# Onsager's bound, improved by the squares of the random-phase approximation: 10 electrons in 6 orbitals of formaldehyde beside ozone, 4.60 Å apart

Formaldehyde beside ozone, stacked in parallel 4.60 Å apart (atoms 1 to 4 are the first one's). Bond lengths in Å: C–O2 1.19; O5–O6 1.24. We keep 10 electrons in 6 localized RHF/6-31G orbitals, and freeze the other 30. Filled in the mean field: 1 = sp(O2), 2 = p(O5), 3 = πz(O5–O6), 4 = πz(C–O2), 5 = px(O2). Empty: 6 = πz*(C–O2).

H = Σ h_pq E_pq + ½ Σ (pq|rs) (E_pq E_rs − δ_qr E_ps), where E_pq = a†_p↑ a_q↑ + a†_p↓ a_q↓. It is defined by these rounded integrals, in units of 5 millihartree, with h_pq = h_qp and (pq|rs) = (qp|rs) = (rs|pq). Any others are zero.
h11 = −914, h22 = −646, h33 = −612, h44 = −751, h55 = −833, h66 = −623, h14 = 3, h16 = −3, h46 = 155
(11|11) = 177, (11|22) = 21, (11|33) = 22, (11|44) = 115, (11|55) = 144, (11|66) = 101, (22|22) = 161, (22|33) = 119, (22|44) = 22, (22|55) = 21, (22|66) = 22, (33|33) = 117, (33|44) = 23, (33|55) = 22, (33|66) = 23, (44|44) = 113, (44|55) = 114, (44|66) = 107, (55|55) = 152, (55|66) = 101, (66|66) = 112
(14|14) = 13, (15|15) = 21, (16|16) = 11, (23|23) = 5, (45|45) = 5, (46|46) = 34, (56|56) = 3
(11|46) = −43, (22|14) = −1, (22|16) = 1, (22|46) = 1, (33|14) = −1, (33|16) = 1, (33|46) = 1, (44|46) = −18, (55|46) = −34, (66|46) = −2
(14|16) = −11, (45|56) = −4

Proved bounds are rounded outwards, the gaps between them come from the printed numbers, and a number after “at most” is rounded up. Means, estimates and other approximate numbers below are rounded one at a time, so a list of them can miss its exact total in the last digit, and one that shows as zero may just be small. The bounds and gains that are used to compare choices come from unrounded coefficients, so a proof with rounded ones can differ from them. Choices that are combined are tuned again together, so their gains do not simply add.

The aim is to bound the lowest energy E of 10 electrons from below, by writing H as nonnegative operators plus a one-electron operator. Write E12 for E_pq with p = 1 and q = 2, n1 = E11, T12 = E12 + E21 and |A|² = A†A.

## The repulsion as a sum of squares

Measure the densities from their mean-field values: δn1 = n1 − 2, δn2 = n2 − 2, δn3 = n3 − 2, δn4 = n4 − 2, δn5 = n5 − 2 and δn6 = n6. Let X_pq be δn_p for p = q and T_pq for p < q, and W = ½ Σ (pq|rs) X_pq X_rs, summed over p ≤ q and r ≤ s. Then H − W = Σ h_pq E_pq + J − S. Here J is the mean field's Hartree potential less its Hartree energy, and S = ½ Σ (pr|rq) E_pq is the self-interaction:
J = −3932 + 958 n1 + 688 n2 + 606 n3 + 774 n4 + 906 n5 + 708 n6 − 4 T14 + 4 T16 − 186 T46
S = 111 n1 + 83 n2 + 61 n3 + 82.5 n4 + 90.5 n5 + 80 n6 − 17.5 T46

With exact Coulomb integrals W would be a sum of squares, but with these rounded ones, completing squares in the order δn1, δn2, δn3, δn4, δn5, δn6, T14, T15, T16, T23, T45, T46, T56 gives the last of them the weight −0.10. A numerical search for a cheap repair leads us to add 0.25 T45² to W, and take it off again with T45² ≤ 8 − 2 n4 − 2 n5. This holds because T_pq² is at most 0, 1, 4, 1 and 0 when orbitals p and q hold 0, 1, 2, 3 and 4 electrons.

Completing the square in each X in turn (a Cholesky factorization) writes W as a sum of squares of Hermitian operators, whose weights are all positive: δn1 89, δn2 79, δn3 14, δn4 19, δn5 12, δn6 4.6, T14 6.5, T15 11, T16 0.85, T23 2.5, T45 2.8, T46 3.2, T56 0.045. Dropping W, as Onsager did, leaves
H ≥ −3934 − 67 n1 − 41 n2 − 67 n3 − 59 n4 − 17 n5 + 5 n6 − T14 + T16 − 13.5 T46
A one-electron operator is least when the lowest eigenvectors of its matrix are filled with two electrons each. Its eigenvalues, rounded down, are −67.14, −67, −61.62, −41, −17 and 7.74, so E ≥ −3934 − 2·67.14 − 2·67 − 2·61.62 − 2·41 − 2·17 = −4441.52. Here and below, weights and slacks are shown rounded, but the weights' signs and the bounds on the eigenvalues were checked in exact arithmetic.

## A trial state

H is small enough to diagonalize numerically, so we use the ground state and its energy to choose a short trial state, allowing up to seven configurations and 26 determinants in all. For an upper bound, mix these configurations, where |222220⟩ means a†_1↑ a†_1↓ a†_2↑ a†_2↓ a†_3↑ a†_3↓ a†_4↑ a†_4↓ a†_5↑ a†_5↓ acting on the vacuum, and so on:
φ1 = |222220⟩
φ2 = |222022⟩
φ3 = |022222⟩
The determinant |222220⟩ has the energy −2·914 − 2·646 − 2·612 − 2·751 − 2·833 + 177 + 161 + 117 + 113 + 152 + 4·21 + 4·22 + 4·115 + 4·144 + 4·119 + 4·22 + 4·21 + 4·23 + 4·22 + 4·114 − 2·13 − 2·21 − 2·5 − 2·5 = −4388. By the Slater–Condon rules, the lower triangle of ⟨φi|H + 4388|φj⟩ is
φ1: 0
φ2: 34, 155
φ3: 11, 13, 315
Take ψ = 50 φ1 − 10 φ2 − φ3. Then ⟨ψ|H + 4388|ψ⟩ = −19025 and ⟨ψ|ψ⟩ = 2601, so E ≤ −4388 − 19025/2601 ≤ −4395.31.

## Where the slack is

Dropping W treats every X as if it could stay at zero. But in |222220⟩ a transition density T_ia, from an orbital i to an emptier orbital a, has ⟨T_ia²⟩ = n_i − n_a, so the loss should be near ½ Σ (n_i − n_a)(ia|ia) = 11 + 34 + 3 = 48. The bounds are in fact about 46.21 apart, of which ⟨W⟩ in ψ is 35.69, and 10.50 is the one-electron operator's mean in ψ above its minimum. Making W positive costs 0.02.

## Squares that nearly vanish on the ground state

The de-excitation E_ia gives zero on the mean-field state, so a square built around it wastes little. With a little T_ia added, w E_ia + c T_ia = (w + c) E_ia + c E_ai has the form of an annihilation operator of the random-phase approximation. For any C = Σ c_pq X_pq and w > 0,
|w E_ia + C|²/w = w E_ai E_ia + ½ (T_ia C + C T_ia) + C²/w + ½ [E_ai − E_ia, C].
The two middle terms come out of W. The commutator is a one-electron operator, by [E_pq, E_rs] = δ_qr E_ps − δ_ps E_rq. The first term has to be paid for by the gap between the two orbitals' levels, which are the coefficients of n_i and n_a in the bound on H above. The operator E_ai E_ia is at most 2, and vanishes if a is empty or i is full, so for any split w = u + v with u, v ≥ 0,
2u (2 − n_i) + 2v n_a − w E_ai E_ia ≥ 0.
Subtracting this from H raises level i by 2u and lowers level a by 2v. For an estimate take C = c T_ia alone. It uses up the term ½ K T_ia² of W, where K = (ia|ia), when c + c²/w = K/2, and its commutator c (n_a − n_i) then gains c for each electron that i has more than a. The levels meet when 2w + 2c reaches their gap Δ, which gives c = KΔ/(2K + 2Δ).

| excitation i → a | K | Δ | c | w | estimated gain |
| --- | --- | --- | --- | --- | --- |
| 1 → 6 | 11 | 72 | 4.77 | 31.2 | 9.5 |
| 4 → 6 | 34 | 64 | 11.1 | 20.9 | 22.2 |
| 5 → 6 | 3 | 22 | 1.3 | 9.7 | 2.6 |

Excitations that share an orbital have to share its distance from the Fermi level, so begin with the best set that share none, leaving out any that gains under a tenth as much as the largest. That is 4 → 6 alone, for an estimated gain of 22.2. Once T_ia² is used up, W can stay positive only if its other terms with T_ia go too. So each further X_pq enters C with about (ia|pq)/(1 + 2c/w), less whatever any other squares already take of that coupling. Since all the levels have to fit around one Fermi level, we take w and its split into u and v from a numerical optimization of every coefficient, and then tune them to suit this rule for C.

For 4 → 6 take u = 11 and v = 0:
44 − 22 n4 − 11 E64E46 ≥ 0
|11 E46 + C46|²/11 ≥ 0, with C46 = 9.23 T46 − 16 δn1 + 0.4 δn2 + 0.4 δn3 − 6.7 δn4 − 12.7 δn5 − 0.7 δn6
½ [E64 − E46, C46] = −9.23 n4 + 9.23 n6 − 3 T46

Subtract all these nonnegative operators from H. An exact Cholesky factorization confirms that what remains of W is still a sum of squares. Its terms in the T_ia² are roughly
5.5 T16² + 0.025 T46² + 1.5 T56²
Dropping it leaves
H ≥ −3978 − 67 n1 − 41 n2 − 67 n3 − 27.77 n4 − 17 n5 − 4.23 n6 − T14 + T16 − 10.5 T46
Its eigenvalues, rounded down, are −67.04, −67, −41, −31.77, −17 and −0.21, so E ≥ −3978 − 2·67.04 − 2·67 − 2·41 − 2·31.77 − 2·17 = −4425.62.

The lower bound is at most 30.31 below the upper bound. Evaluating each nonnegative part in ψ shows where that slack lies.

| part | slack |
| --- | --- |
| the bound on E64E46 | 0.85 |
| the square for 4 → 6 | 5.23 |
| making W positive | 0.02 |
| what remains of W | 14.27 |
| the one-electron part | 9.94 |

## What to add next

- A square for another excitation takes its exchange integral out of W, but competes for the same gaps.
- The bound on E_ai E_ia is loose when both electrons have moved from i to a. Squares of pair operators can put that slack to use. A plain square leaves a loss of K − 2c = K²/(K + Δ), which is roughly twice the pair's true correlation energy, so they should win back about half of that.
- Any sum q of the δn is an integer, so q(q + 1) ≥ 0 and q(q − 1) ≥ 0. Subtracting a multiple of the first spends some of W to lower those orbitals' levels, and of the second to raise them, which can leave more room for u and v.
- A leftover term in T_ia lets the one-electron part mix i and a without paying any repulsion. Centring the squares on another density adds that density's potential, which can cancel the term.

With every coefficient optimized numerically, the inequalities used so far would give about −4425.37. The table has a selection of candidates. The last column is how much each candidate would add to that, optimized in the same way (computed, not proved).

| candidate | evidence | gain |
| --- | --- | --- |
| a square for 1 → 6 | what remains of W's T16² term is 10.2 in ψ, and level 6 is now 62.8 above level 1 | 14.14 |
| a square for 5 → 6 | what remains of W's T56² term is 2.9 in ψ, and level 6 is now 12.8 above level 5 | 4.37 |
| pair squares for 4 → 6 | ½ K²/(K + Δ) ≈ 5.90 | 4.41 |
| an upward shift of levels 4 and 6 | now at −27.8 and −4.2 | 0.01 |
| a downward shift of level 5 | now at −17.0 | 0.00 |
| new centres | T46 has the coefficient −10.5, and level 6 is now 23.5 above level 4 | 10.99 |

Go through the best candidates in order of gain, keeping each that still adds enough to those already kept, up to three now and two more in a second and last round. What counts as enough is set afresh in each round, from its best gain and the distance to the upper bound. Take a square for 1 → 6, new centres and pair squares for 4 → 6, for a bound of about −4401.68.

After that the others would add: a square for 5 → 6, 2.15; an upward shift of levels 4 and 6, 0.20; a downward shift of level 5, 0.00.

Take a square for 5 → 6 as well, for a bound of about −4399.53.

## The improved proof

Start again from Onsager's form of H, with new weights and with operators D in place of the C. The weights are found as before, and the D follow the same rule as the C. With that rule and the rounding, the proof can fall short of the optimized bound.

With the pair operator P_p = a_p↓ a_p↑, the bound on E_ai E_ia still holds after subtracting 2u |P_i†|² + 2v |P_a|². Put in their place 2u |P_i† + t P_a†|² + 2v |P_a + t P_i|², which nearly vanish if −t is near the amplitude for moving the pair from i to a. Since 2 (P_a†P_i + P_i†P_a) = T_ia² − 2 E_ai E_ia + n_a − n_i, 2|P_i|² ≤ n_i and 2|P_a†|² ≤ 2 − n_a, that gives
2u (2 − n_i) + 2v n_a + ½ s (T_ia² + n_a − n_i) + u t² (2 − n_a) + v t² n_i − w E_ai E_ia ≥ 0,
where s = 2 (u + v) t and w = u + v + s. We round u t² and v t² up.

For 4 → 6 take u = 17.1, v = 0 and s = 8.6, so that t ≈ 0.25:
70.58 − 38.5 n4 + 3.21 n6 + 4.3 T46² − 25.7 E64E46 ≥ 0
|25.7 E46 + D46|²/25.7 ≥ 0, with D46 = 9.31 T46 − 24.9 δn1 + 0.6 δn2 + 0.6 δn3 − 10.4 δn4 − 19.7 δn5 − 1.2 δn6
½ [E64 − E46, D46] = −9.31 n4 + 9.31 n6 − 4.6 T46

For 1 → 6 take u = 26.7 and v = 0:
106.8 − 53.4 n1 − 26.7 E61E16 ≥ 0
|26.7 E16 + D16|²/26.7 ≥ 0, with D16 = 4.67 T16 + 0.7 δn2 + 0.7 δn3 − 8.1 T14
½ [E61 − E16, D16] = −4.67 n1 + 4.67 n6 − 4.05 T46

For 5 → 6 take u = 4 and v = 0:
16 − 8 n5 − 4 E65E56 ≥ 0
|4 E56 + D56|²/4 ≥ 0, with D56 = 1.16 T56 − 2.5 T45
½ [E65 − E56, D56] = −1.16 n5 + 1.16 n6 − 1.25 T46

To recentre, replace each X by X − x in the D and in what remains of W, and each E_ia in its square by E_ia − x_ia/2. These squares stay nonnegative, and the commutators don't change. The x are tuned numerically along with the weights, and x_ia tends to have the opposite sign to the leftover coefficient of T_ia:
−0.02 for δn1, −0.14 for δn4, −0.04 for δn5, 0.22 for δn6, 0.08 for T14, −0.02 for T46
The old squares minus the new ones is linear in the X, and joins the one-electron part. It is Σ (pq|rs) x_pq (X_rs − ½ x_rs) + ½ Σ (w − 2s) x_ia (T_ia − ½ x_ia). That comes to
4.21515 − 2.32 n1 + 0.4 n2 + 0.42 n3 + 1.22 n4 − 2.02 n5 + 3.64 n6 + 1.04 T14 − 0.88 T16 + 3.535 T46

Subtract all these nonnegative operators from H. An exact Cholesky factorization confirms that what remains of W is still a sum of squares. Its terms in the T_ia² are roughly
0.013 T16² + 0.017 T46² + 0.0036 T56²
Dropping it leaves
H ≥ −4123.16485 − 11.25 n1 − 40.6 n2 − 66.58 n3 − 9.97 n4 − 9.86 n5 − 9.71 n6 + 0.04 T14 + 0.12 T16 − 0.065 T46
Its eigenvalues, rounded down, are −66.58, −40.6, −11.27, −9.99, −9.86 and −9.69, so E ≥ −4123.16485 − 2·66.58 − 2·40.6 − 2·11.27 − 2·9.99 − 2·9.86 = −4399.76485.

The lower bound is at most 4.46 below the upper bound. Evaluating each nonnegative part in ψ shows where that slack lies.

| part | slack |
| --- | --- |
| the bound on E64E46 | 0.10 |
| the square for 4 → 6 | 0.98 |
| the bound on E61E16 | 0.02 |
| the square for 1 → 6 | 1.42 |
| the bound on E65E56 | 0.00 |
| the square for 5 → 6 | 0.77 |
| making W positive | 0.02 |
| what remains of W | 1.03 |
| the one-electron part | 0.10 |
| rounding of the total and of the rows above | 0.02 |

## Result

So, rounding outwards, −4399.77 ≤ E ≤ −4395.31 is proved for this Hamiltonian. The window is 4.46 wide (about 22 millihartree), against the 7.31 by which the upper bound lies below the mean-field determinant. Diagonalizing in floating point gives E ≈ −4395.44, which isn't part of the proof.

# The same method for 10 electrons in 6 orbitals of formaldehyde beside ozone, 2.90 Å apart

Formaldehyde beside ozone, stacked in parallel 2.90 Å apart (atoms 1 to 4 are the first one's). Bond lengths in Å: C–O2 1.19; O5–O6 1.24. We keep 10 electrons in 6 localized RHF/6-31G orbitals, and freeze the other 30. Filled in the mean field: 1 = sp(O2), 2 = p(O5), 3 = π(O5–O6), 4 = π(C–O2), 5 = p(O2). Empty: 6 = π*(C–O2).

H = Σ h_pq E_pq + ½ Σ (pq|rs) (E_pq E_rs − δ_qr E_ps), where E_pq = a†_p↑ a_q↑ + a†_p↓ a_q↓. It is defined by these rounded integrals, in units of 5 millihartree, with h_pq = h_qp and (pq|rs) = (qp|rs) = (rs|pq). Any others are zero.
h11 = −952, h22 = −705, h33 = −674, h44 = −801, h55 = −874, h66 = −673, h13 = −1, h14 = 6, h16 = −7, h23 = 1, h34 = −1, h35 = 1, h36 = −2, h46 = 147
(11|11) = 177, (11|22) = 30, (11|33) = 32, (11|44) = 115, (11|55) = 144, (11|66) = 100, (22|22) = 160, (22|33) = 120, (22|44) = 33, (22|55) = 31, (22|66) = 35, (33|33) = 117, (33|44) = 35, (33|55) = 33, (33|66) = 36, (44|44) = 113, (44|55) = 114, (44|66) = 106, (55|55) = 152, (55|66) = 101, (66|66) = 112
(14|14) = 13, (15|15) = 21, (16|16) = 11, (23|23) = 6, (45|45) = 5, (46|46) = 34, (56|56) = 3
(11|13) = 1, (11|36) = −2, (11|46) = −43, (22|14) = −1, (22|16) = 2, (22|34) = 1, (22|36) = 5, (22|46) = 3, (33|14) = −2, (33|16) = 2, (33|34) = 1, (33|36) = 4, (33|46) = 2, (44|36) = −2, (44|46) = −18, (55|13) = 1, (55|36) = −2, (55|46) = −34, (66|34) = −1, (66|36) = −3, (66|46) = −2
(14|16) = −11, (34|46) = −1, (45|56) = −4

The aim is to bound the lowest energy E of 10 electrons from below, by writing H as nonnegative operators plus a one-electron operator.

## The repulsion as a sum of squares

Measure the densities from their mean-field values: δn1 = n1 − 2, δn2 = n2 − 2, δn3 = n3 − 2, δn4 = n4 − 2, δn5 = n5 − 2 and δn6 = n6. Then H − W = Σ h_pq E_pq + J − S.
J = −4186 + 996 n1 + 748 n2 + 674 n3 + 820 n4 + 948 n5 + 756 n6 + 4 T13 − 6 T14 + 8 T16 + 4 T34 + 6 T36 − 180 T46
S = 111 n1 + 83 n2 + 61.5 n3 + 82.5 n4 + 90.5 n5 + 80 n6 + 0.5 T13 + 0.5 T34 − 17.5 T46

With exact Coulomb integrals W would be a sum of squares, but with these rounded ones, completing squares in the order δn1, δn2, δn3, δn4, δn5, δn6, T13 gives the last of them the weight −0.016. A numerical search for a cheap repair leads us to add 0.25 T13² + 0.5 T34² + 0.25 T36² + 0.25 T45² to W, and take it off again with T13² ≤ 8 − 2 n1 − 2 n3, T34² ≤ 8 − 2 n3 − 2 n4, T36² ≤ 4 and T45² ≤ 8 − 2 n4 − 2 n5. These hold because T_pq² is at most 0, 1, 4, 1 and 0 when orbitals p and q hold 0, 1, 2, 3 and 4 electrons.

Completing the square in each X in turn (a Cholesky factorization) writes W as a sum of squares of Hermitian operators, whose weights are all positive: δn1 89, δn2 77, δn3 13, δn4 18, δn5 12, δn6 5.6, T13 0.23, T14 6.5, T15 11, T16 0.84, T23 3.0, T34 0.45, T36 0.038, T45 2.8, T46 1.7, T56 0.045. Dropping W, as Onsager did, leaves
H ≥ −4195 − 66.5 n1 − 40 n2 − 60 n3 − 62 n4 − 16 n5 + 3 n6 + 2.5 T13 + T16 + T23 + 2.5 T34 + T35 + 4 T36 − 15.5 T46
Its eigenvalues, rounded down, are −67.97, −66.29, −58.02, −39.95, −15.98 and 6.69, so E ≥ −4195 − 2·67.97 − 2·66.29 − 2·58.02 − 2·39.95 − 2·15.98 = −4691.42.

## A trial state

H is small enough to diagonalize numerically, so we use the ground state and its energy to choose a short trial state, allowing up to seven configurations and 26 determinants in all. For an upper bound, mix these configurations, where |222↑2↓⟩ means a†_1↑ a†_1↓ a†_2↑ a†_2↓ a†_3↑ a†_3↓ a†_4↑ a†_5↑ a†_5↓ a†_6↓ acting on the vacuum, and so on:
φ1 = |222220⟩
φ2 = |222022⟩
φ3 = |022222⟩
φ4 = |222↑2↓⟩ − |222↓2↑⟩
The determinant |222220⟩ has the energy −2·952 − 2·705 − 2·674 − 2·801 − 2·874 + 177 + 160 + 117 + 113 + 152 + 4·30 + 4·32 + 4·115 + 4·144 + 4·120 + 4·33 + 4·31 + 4·35 + 4·33 + 4·114 − 2·13 − 2·21 − 2·6 − 2·5 = −4635. By the Slater–Condon rules, the lower triangle of ⟨φi|H + 4635|φj⟩ is
φ1: 0
φ2: 34, 163
φ3: 11, 13, 315
φ4: 0, 32, 22, 218
Take ψ = 100 φ1 − 20 φ2 − 3 φ3 + 3 φ4. Then ⟨ψ|H + 4635|ψ⟩ = −75279 and ⟨ψ|ψ⟩ = 10427, so E ≤ −4635 − 75279/10427 ≤ −4642.21.

## Where the slack is

Dropping W treats every X as if it could stay at zero. But in |222220⟩ a transition density T_ia, from an orbital i to an emptier orbital a, has ⟨T_ia²⟩ = n_i − n_a, so the loss should be near ½ Σ (n_i − n_a)(ia|ia) = 11 + 34 + 3 = 48. The bounds are in fact about 49.21 apart, of which ⟨W⟩ in ψ is 37.41, and 11.21 is the one-electron operator's mean in ψ above its minimum. Making W positive costs 0.58. Rounding accounts for the remaining 0.01.

## Squares that nearly vanish on the ground state

| excitation i → a | K | Δ | c | w | estimated gain |
| --- | --- | --- | --- | --- | --- |
| 1 → 6 | 11 | 69.5 | 4.75 | 30.0 | 9.5 |
| 4 → 6 | 34 | 65 | 11.16 | 21.3 | 22.3 |
| 5 → 6 | 3 | 19 | 1.3 | 8.2 | 2.6 |

Excitations that share an orbital have to share its distance from the Fermi level, so begin with the best set that share none, leaving out any that gains under a tenth as much as the largest. That is 4 → 6 alone, for an estimated gain of 22.3. Once T_ia² is used up, W can stay positive only if its other terms with T_ia go too. So each further X_pq enters C with about (ia|pq)/(1 + 2c/w), less whatever any other squares already take of that coupling.

For 4 → 6 take u = 11 and v = 0:
44 − 22 n4 − 11 E64E46 ≥ 0
|11 E46 + C46|²/11 ≥ 0, with C46 = 9.23 T46 − 16 δn1 + 1.1 δn2 + 0.7 δn3 − 6.7 δn4 − 12.7 δn5 − 0.7 δn6 − 0.4 T34
½ [E64 − E46, C46] = −9.23 n4 + 9.23 n6 − 0.2 T36 − 3 T46

Subtract all these nonnegative operators from H. An exact Cholesky factorization confirms that what remains of W is still a sum of squares. Its terms in the T_ia² are roughly
5.5 T16² + 0.25 T36² + 0.025 T46² + 1.5 T56²
Dropping it leaves
H ≥ −4239 − 66.5 n1 − 40 n2 − 60 n3 − 30.77 n4 − 16 n5 − 6.23 n6 + 2.5 T13 + T16 + T23 + 2.5 T34 + T35 + 4.2 T36 − 12.5 T46
Its eigenvalues, rounded down, are −67.39, −59.99, −39.96, −35.38, −15.98 and −0.83, so E ≥ −4239 − 2·67.39 − 2·59.99 − 2·39.96 − 2·35.38 − 2·15.98 = −4676.4.

The lower bound is at most 34.19 below the upper bound.

| part | slack |
| --- | --- |
| the bound on E64E46 | 0.84 |
| the square for 4 → 6 | 5.52 |
| making W positive | 0.58 |
| what remains of W | 15.50 |
| the one-electron part | 11.74 |
| rounding of the total and of the rows above | 0.01 |

## What to add next

With every coefficient optimized numerically, the inequalities used so far would give about −4676.03. The table has a selection of candidates. The last column is how much each candidate would add to that, optimized in the same way (computed, not proved).

| candidate | evidence | gain |
| --- | --- | --- |
| a square for 1 → 6 | what remains of W's T16² term is 9.9 in ψ, and level 6 is now 60.3 above level 1 | 14.17 |
| a square for 5 → 6 | what remains of W's T56² term is 2.9 in ψ, and level 6 is now 9.8 above level 5 | 4.26 |
| pair squares for 4 → 6 | ½ K²/(K + Δ) ≈ 5.84 | 4.38 |
| an upward shift of levels 4 and 6 | now at −30.8 and −6.2 | 0.04 |
| a downward shift of level 5 | now at −16.0 | 0.00 |
| new centres | T46 has the coefficient −12.5, and level 6 is now 24.5 above level 4 | 12.86 |

Take a square for 1 → 6, new centres and pair squares for 4 → 6, for a bound of about −4650.36.

After that the others would add: a square for 5 → 6, 2.17; an upward shift of levels 4 and 6, 0.22; a downward shift of level 5, 0.00.

Take a square for 5 → 6 as well, for a bound of about −4648.19.

## The improved proof

Start again from Onsager's form of H, with new weights and with operators D in place of the C.

For 4 → 6 take u = 18.2, v = 0 and s = 9.2, so that t ≈ 0.25:
75.14 − 41 n4 + 3.43 n6 + 4.6 T46² − 27.4 E64E46 ≥ 0
|27.4 E46 + D46|²/27.4 ≥ 0, with D46 = 9.26 T46 − 25.7 δn1 + 1.8 δn2 + 1.2 δn3 − 10.7 δn4 − 20.3 δn5 − 1.2 δn6 − 0.6 T34
½ [E64 − E46, D46] = −9.26 n4 + 9.26 n6 − 0.3 T36 − 4.75 T46

For 1 → 6 take u = 27.4 and v = 0:
109.6 − 54.8 n1 − 27.4 E61E16 ≥ 0
|27.4 E16 + D16|²/27.4 ≥ 0, with D16 = 4.69 T16 + 1.5 δn2 + 1.5 δn3 − 8.2 T14
½ [E61 − E16, D16] = −4.69 n1 + 4.69 n6 − 4.1 T46

For 5 → 6 take u = 3.7 and v = 0:
14.8 − 7.4 n5 − 3.7 E65E56 ≥ 0
|3.7 E56 + D56|²/3.7 ≥ 0, with D56 = 1.14 T56 − 2.5 T45
½ [E65 − E56, D56] = −1.14 n5 + 1.14 n6 − 1.25 T46

To recentre, replace each X by X − x in the D and in what remains of W, and each E_ia in its square by E_ia − x_ia/2. The x are tuned numerically along with the weights, and x_ia tends to have the opposite sign to the leftover coefficient of T_ia:
−0.02 for δn1, −0.02 for δn3, −0.12 for δn4, −0.06 for δn5, 0.22 for δn6, −0.08 for T14, −0.08 for T16, 0.12 for T34, −0.28 for T36, 0.02 for T46, −0.02 for T56
The old squares minus the new ones is linear in the X, and joins the one-electron part. It is Σ (pq|rs) x_pq (X_rs − ½ x_rs) + ½ Σ (w − 2s) x_ia (T_ia − ½ x_ia), plus 2ε x_pq (T_pq − ½ x_pq) for each term ε T_pq² that was added to W. That comes to
26.54629 − 4.92 n1 − 2.42 n2 − 2.2 n3 + 0.12 n4 − 4.24 n5 + 3.82 n6 − 0.08 T13 − 0.12 T14 − 1.136 T16 − 0.14 T34 − 0.48 T36 + 0.08 T45 + 5.23 T46 − 0.097 T56

Subtract all these nonnegative operators from H. An exact Cholesky factorization confirms that what remains of W is still a sum of squares. Its terms in the T_ia² are roughly
0.0072 T16² + 0.25 T36² + 0.011 T46² + 0.0088 T56²
Dropping it leaves
H ≥ −4367.99371 − 11.93 n1 − 42.42 n2 − 62.2 n3 − 11.62 n4 − 11.7 n5 − 11.7 n6 + 2.42 T13 − 0.12 T14 − 0.136 T16 + T23 + 2.36 T34 + T35 + 3.82 T36 + 0.08 T45 − 0.17 T46 − 0.097 T56
Its eigenvalues, rounded down, are −62.79, −42.38, −11.85, −11.73, −11.45 and −11.41, so E ≥ −4367.99371 − 2·62.79 − 2·42.38 − 2·11.85 − 2·11.73 − 2·11.45 = −4648.39371.

The lower bound is at most 6.19 below the upper bound.

| part | slack |
| --- | --- |
| the bound on E64E46 | 0.11 |
| the square for 4 → 6 | 0.65 |
| the bound on E61E16 | 0.05 |
| the square for 1 → 6 | 1.34 |
| the bound on E65E56 | 0.00 |
| the square for 5 → 6 | 0.88 |
| making W positive | 0.58 |
| what remains of W | 1.92 |
| the one-electron part | 0.64 |
| rounding of the total and of the rows above | 0.02 |

## Result

So, rounding outwards, −4648.40 ≤ E ≤ −4642.21 is proved for this Hamiltonian. The window is 6.19 wide (about 31 millihartree), against the 7.21 by which the upper bound lies below the mean-field determinant. Diagonalizing in floating point gives E ≈ −4642.26, which isn't part of the proof.